59 particles with the Gaussian core exp(−4r²) in a periodic 2D cell

59 identical classical particles lie in a periodic cell of area 59, which is a 60° rhombus. They and their images interact by v(r) = exp(−4r²). Enclose e₀, the least value of the energy per particle e.

Bounds, including those on the frustration, are rounded outwards (lower ones down, upper ones up). Gaps come from the printed bounds.

The edges are 8.254, 8.254, and the wave exp(2πik·x) with indices (n₁ n₂) has k² = q/51.095, where q = n₁² + n₂² − n₁n₂. Take Ewald's split v = s + w with s = v and w = 0, as this Gaussian is narrow, and let a hat denote the Fourier transform. Then e = b + ½ Σ s(r) + ½ Σ m ŵ(k). The first sum is over a particle's partners and images, averaged over particles, and the second over k ≠ 0, with m = |Σ exp(2πik·x)|²/3481. The constant is b = [ŵ(0) − w(0)]/2 = 0. Both sums are nonnegative, so e₀ ≥ 0.

A Bravais lattice fits if its reciprocal basis has integer indices with determinant ±59. The best found are:
basis | q | first three r (partners) | ½ Σ s | e, at most
(8 5) (1 8) | 49, 57 | 0.979 (2), 1.056 (2), 1.243 (2) | 0.03521 | 0.03521
(1 7) (9 4) | 43, 61 | 0.917 (2), 1.093 (2), 1.378 (2) | 0.04363 | 0.0437
(5 7) (7 −2) | 39, 67 | 0.874 (2), 1.145 (2), 1.42 (2) | 0.053002 | 0.0531
(7 4) (1 9) | 37, 73 | 0.851 (2), 1.195 (2), 1.335 (2) | 0.0594 | 0.0594
The best of 304 numerical descents is lower by 0.00359. A particle's nearest partners average 0.2 at 0.99–1.00, 5.12 at 1.02–1.09, 0.41 at 1.11–1.12 and 0.14 at 1.28–1.29, and its verified energy gives e₀ ≤ 0.03162.

Following Delsarte and Yudin, move a function g(x) = Σ g_k cos(2πk·x)/59 from the first sum to the second. Both stay nonnegative if g lies below s summed over images and g_k ≥ −ŵ(k), and the bound rises by [g₀ − g(0)]/2. Linear programs find g, and Taylor bounds on boxes prove the inequality. Gaps are relative to the 0.0316 between b and the upper bound. The relaxed (dual) optimum can give an unused wave an impossible m ≤ −0.002, and the first with k² < 5.5 is named.
q up to | waves | lower bound | gap | violated | seconds
16 | 60 | 0.0042 | 87% | m(5 3) = −0.22 | 0.2
31 | 120 | 0.02248 | 29% | m(6 6) = −0.26 | 0.4
57 | 210 | 0.02885 | 8.8% | m(9 8) = −0.11 | 0.7
112 | 420 | 0.02939 | 7.1% | m(12 9) = −0.21 | 1.0
171 | 624 | 0.02975 | 5.9% | m(14 14) = −0.047 | 1.5
256 | 930 | 0.02975 | 5.9% | m(18 13) = −0.11 | 0.97
So 0.02975 ≤ e₀ ≤ 0.03162.

Some waves of the best certificate, with m averaged over those related by symmetry (uncertified; 0 means zero within the solvers' tolerance):
indices | number | q | k | g_k | m, relaxed | m, trial
(1 1) | 6 | 1 | 0.140 | 0.257 | 0 | 0.0002
(2 1) | 6 | 3 | 0.242 | 0.224 | 0 | 0.0001
(2 2) | 6 | 4 | 0.280 | 0.209 | 0 | 8×10⁻⁵
(6 6) | 6 | 36 | 0.839 | 0.0108 | 0 | 0.0002
(7 4) | 12 | 37 | 0.851 | 0.00873 | 0 | 0.0051
(7 5) | 12 | 39 | 0.874 | 0.00676 | 0 | 0.0027
(7 6) | 12 | 43 | 0.917 | 0.00381 | 0 | 0.00089
(8 4) | 6 | 48 | 0.969 | 0.00093 | 0 | 0.031
(7 7) | 6 | 49 | 0.979 | 0.0012 | 0 | 0.00050
(8 5) | 12 | 49 | 0.979 | 0.00080 | 0 | 0.018
(8 6) | 12 | 52 | 1.009 | 0.00035 | 0 | 0.0040
(8 7) | 12 | 57 | 1.056 | 0 | 0.27 | 0.0013
(9 5) | 12 | 61 | 1.093 | 0 | 0.17 | 0.43
(9 6) | 12 | 63 | 1.110 | 5.9×10⁻⁵ | 0 | 0.0060
(8 8) | 6 | 64 | 1.119 | 0 | 0.12 | 0.0011
(9 7) | 12 | 67 | 1.145 | 0.00022 | 0 | 0.0028
(9 8) | 12 | 73 | 1.195 | 0.00042 | 0 | 0.0017
(10 5) | 6 | 75 | 1.212 | 0.0011 | 0 | 0.0022
(10 6) | 12 | 76 | 1.220 | 0.0011 | 0 | 0.0026
(10 7) | 12 | 79 | 1.243 | 0.0011 | 0 | 0.0018
Over all waves, and from unrounded values, the trial's ½ Σ (ŵ + g_k) m is 75% of the gap, with 14% from (7 4), and its pairs' s − g is the rest.

The infinite triangular crystal has e = 0.02960. This cell provably frustrates it, by between 0.00015 and 0.0021 per particle.